A particle in a polyiamond of 27 triangles

·· ·· ▲A ·· ·· ·· ·· ··
·· ·· ▼B ▲C ▼D ▲E ▼F ··
·· ▼G ▲H ▼I ▲J ▼K ▲L ▼M
▼N ▲O ▼P ▲Q ▼R ▲S ▼T ··
▲U ▼V ▲W ▼X ▲Y ▼Z ▲a ··

These equilateral triangles of side 1 are joined along their common edges. Bound the lowest eigenvalue λ₁ of the continuum −∇² with hard walls. Which corners limit the accuracy?

Bounds are rounded outwards (lower ones down, upper ones up), and the tabulated levels μ are rounded down. Gaps come from the printed bounds.

The area is 27√3/4, so Faber–Krahn gives λ₁ ≥ 1.554. Along the three lattice directions, chord lengths ℓ are at most (5, 4, 4) in I, J and R; (5, 4, 3) in C, S and Z; (4, 4, 3) in H, K, P, Q and X. Each chord costs at least π²/ℓ², |∇ψ|² is 2/3 of the three squared derivatives' sum, and no triangle, listed or not, has a smaller Σ1/ℓ² than the first, so λ₁ ≥ (2π²/3)(1/25 + 1/16 + 1/16) ≥ 1.085.

Crouzeix–Raviart functions are linear on each triangle and match only at edge midpoints. Their lowest level μ obeys μu = 16u − 4s, where s sums u over the other edges of an edge's two triangles. By Collatz–Wielandt, the largest s/u for any positive u on the 31 inner edges bounds μ from below:

edge | u | s | s/u ≤
AB | 9 | 31 | 3.445
BC | 31 | 9 + 36 + 65 = 110 | 3.549
CD | 36 | 31 + 65 + 33 = 129 | 3.584
CI | 65 | 31 + 36 + 75 + 89 = 231 | 3.554
DE | 33 | 36 + 25 + 55 = 116 | 3.516
EF | 25 | 33 + 55 = 88 | 3.520
EK | 55 | 33 + 25 + 83 + 56 = 197 | 3.582
GH | 42 | 75 + 73 = 148 | 3.524
HI | 75 | 65 + 42 + 73 + 89 = 269 | 3.587
HP | 73 | 42 + 75 + 62 + 83 = 262 | 3.590
IJ | 89 | 65 + 75 + 83 + 96 = 319 | 3.585
JK | 83 | 55 + 89 + 96 + 56 = 296 | 3.567
JR | 96 | 89 + 83 + 92 + 80 = 344 | 3.584
KL | 56 | 55 + 83 + 26 + 36 = 200 | 3.572
LM | 26 | 56 + 36 = 92 | 3.539
LT | 36 | 56 + 26 + 47 = 129 | 3.584
NO | 28 | 62 + 38 = 100 | 3.572
OP | 62 | 73 + 28 + 38 + 83 = 222 | 3.581
OV | 38 | 28 + 62 + 19 + 27 = 136 | 3.579
PQ | 83 | 73 + 62 + 92 + 71 = 298 | 3.591
QR | 92 | 96 + 83 + 71 + 80 = 330 | 3.587
QX | 71 | 83 + 92 + 39 + 40 = 254 | 3.578
RS | 80 | 96 + 92 + 47 + 52 = 287 | 3.588
ST | 47 | 36 + 80 + 52 = 168 | 3.575
SZ | 52 | 80 + 47 + 33 + 24 = 184 | 3.539
UV | 19 | 38 + 27 = 65 | 3.422
VW | 27 | 38 + 19 + 39 = 96 | 3.556
WX | 39 | 71 + 27 + 40 = 138 | 3.539
XY | 40 | 71 + 39 + 33 = 143 | 3.575
YZ | 33 | 52 + 40 + 24 = 116 | 3.516
Za | 24 | 52 + 33 = 85 | 3.542

So μ ≥ 16 − 4×298/83 = 136/83, from PQ. Liu's bound 1/λ₁ ≤ 1/μ + (0.1893h)² allows for what such functions miss on triangles of side h. With h = 1 it gives λ₁ ≥ 1.547. From above, take a continuous piecewise linear ψ with these values on the lattice with h = 1/2, where dots lie on the wall:

             ·
           ·   ·
         ·   1   ·   ·   ·   ·   ·
           ·   3   6   6   3   ·
     ·   ·   ·  10  12   9   ·   ·   ·
       ·   5  12  17  16  10   3   ·
 ·   ·   ·  12  19  20  15   7   ·
   ·   3   9  17  20  17  10   ·
     ·   6  12  15  15  10   ·
   ·   2   5   8   9   7   3   ·
 ·   ·   ·   ·   ·   ·   ·   ·   ·

With Σψ² = 4548 and Σψψ′ = 11823 over neighbouring pairs, λ₁ ≤ 32(13644 − 11823)/(13644 + 11823) ≤ 2.289. On finer meshes, the same two methods give:

h | edges | μ | lower | upper | gap/upper | time
1/2 | 143 | 1.9267 | 1.894 | 2.280 | 17% | 8 ms
1/4 | 610 | 2.0152 | 2.006 | 2.147 | 6.6% | 20 ms
1/8 | 2516 | 2.050 | 2.047 | 2.102 | 2.6% | 40 ms
1/16 | 10216 | 2.064 | 2.063 | 2.086 | 1.1% | 0.3 s (also bounding λ₂ to λ₅)

The finest mesh also proves λ₂ ≥ ρ = 4.41. For a normalized trial state u of energy Λ < ρ and a field σ with div σ = −Λu, let η² = ∫|σ − ∇u|². Lehmann–Goerisch gives 1/λ₁ ≤ 1/Λ + ρη²/(Λ²(ρ − Λ)).

degree | triangles | η² | lower | upper Λ | gap/upper | time
2 | 108 | 0.040 | 2.029 | 2.103 | 3.5% | 10 ms
4 | 108 | 0.0103 | 2.061 | 2.0811 | 0.97% | 20 ms
2 | 220, graded | 0.0055 | 2.069 | 2.080 | 0.53% | 10 ms
4 | 332, graded | 4.82×10⁻⁵ | 2.074572 | 2.074664 | 0.0044% | 40 ms

At a corner of angle θ, ψ grows as r to the power 180°/θ. With degree 4 and no grading, the small triangles that touch singular corners hold these shares of η²:

corner shared by | angle | exponent | share
BCGHI | 300° | 3/5 | 35.1%
GHNOP | 300° | 3/5 | 33.7%
EFKLM | 300° | 3/5 | 24.3%
STZa | 240° | 3/4 | 4.3%
NOUV | 240° | 3/4 | 1.3%
ABCD | 240° | 3/4 | 0.9%
AB | 120° | 3/2 | <0.1%

The rest of the mesh holds 0.4%.